7 repelling beads joined by 11 springs

Classical beads a to g move in three dimensions. Each of the springs ab, af, ag, bc, bg, cd, ce, cf, de, ef, fg has the energy r²/2, and each of the 21 pairs of beads adds 1/r, r being their distance. Springs can cross. Enclose the lowest energy E₀.

Bounds are rounded outwards (lower ones down, upper ones up), the best c down, and energies in other dimensions up. Gaps come from the printed bounds.

For any w > 0, 1/r ≥ m(w) − wr²/2 with m = (3/2)w^(1/3), and equality at w = 1/r³. Giving each pair a weight w leaves Σ m(w) plus a quadratic form in the positions, with the matrix Ω = L − L(w), where L is the springs' graph Laplacian and L(w) that of the weights. So Ω ⪰ 0 proves E₀ ≥ Σ m(w).

Equal weights. The degrees are 3, 3, 4, 2, 3, 4, 3, and det(λ − L) = λ(λ − 3)(λ − 4)(λ⁴ − 15λ³ + 78λ² − 160λ + 98). Its lowest nonzero root, 1.0463, must cover the eigenvalue 7w of L(w), so w = 0.1494 (rounded down) and E₀ ≥ 16.71.

Paths. There are 11, 8, 2 pairs at graph distances D = 1, 2, 3. Try w = c/D³. By Cauchy–Schwarz a pair's r² is at most D times the sum of r² along a shortest path, so it loads each spring there by c/D², shared equally among such paths. The loads, divided by c, are
bc: 1 + (10/3)/4 + (2/3)/9 = 1.9074
ef: 1 + (5/2)/4 + (2/3)/9 = 1.6991
af cf fg: 1 + (11/6)/4 + (2/3)/9 = 1.5324
cd: 1 + (3/2)/4 + (4/3)/9 = 1.5231
ce: 1 + 1/4 = 1.25
ab bg: 1 + (5/6)/4 + (1/3)/9 = 1.2454
de: 1 + (1/2)/4 + (2/3)/9 = 1.1991
ag: 1
Loads up to 1 keep Ω ⪰ 0, so c ≈ 0.5243. The unrounded c gives m ≈ 1.2095, 0.6048, 0.4032 and E₀ ≥ 18.94. Testing Ω directly allows c = 0.6475, for 20.33.

Free weights. E is convex in the Gram matrix of the beads, so its minimum in 6 dimensions is easy to find, and its unrounded distances give the best w, here rounded down.
pairs | D | r | w | m
ab bg | 1 | 1.096 | 0.758 | 1.3677
af fg | 1 | 1.193 | 0.588 | 1.2567
ag | 1 | 0.942 | 1.19 | 1.5895
bc | 1 | 1.353 | 0.404 | 1.1089
cd | 1 | 1.188 | 0.596 | 1.2623
ce | 1 | 1.018 | 0.947 | 1.4730
cf | 1 | 1.142 | 0.67 | 1.3126
de | 1 | 1.056 | 0.848 | 1.4198
ef | 1 | 1.243 | 0.52 | 1.2062
ac cg | 2 | 1.902 | 0.145 | 0.7880
ae eg | 2 | 2.355 | 0.0765 | 0.6368
bd | 2 | 2.526 | 0.062 | 0.5937
be | 2 | 2.197 | 0.0943 | 0.6828
bf | 2 | 1.359 | 0.398 | 1.1034
df | 2 | 2.081 | 0.11 | 0.7187
ad dg | 3 | 3.025 | 0.0361 | 0.4957
Ω has the diagonal 0.206, 0.526, 1.093, 0.312, 0.438, 1.126, 0.206, and exact elimination finds only the positive pivots 0.206, 0.242, 0.241, 0.01, 0.02, 0.005. So E₀ ≥ 21.560. Weights of 14 digits (<0.01 s) give 21.571440, and with the best of 150 descents in 3D,
21.571440 ≤ E₀ ≤ 21.571441.

Relative to the upper bound, the gap is 23% with equal weights, 12% with paths, 5.8% with the best c and under 0.0001% with free weights. The relaxed optimum spans 3 dimensions (numerically), with Σx² = 8.01, 1.31, 0.443 along its principal axes. The best energies found in 1D (24.0341) and in 2D (21.8249) obey the same bound.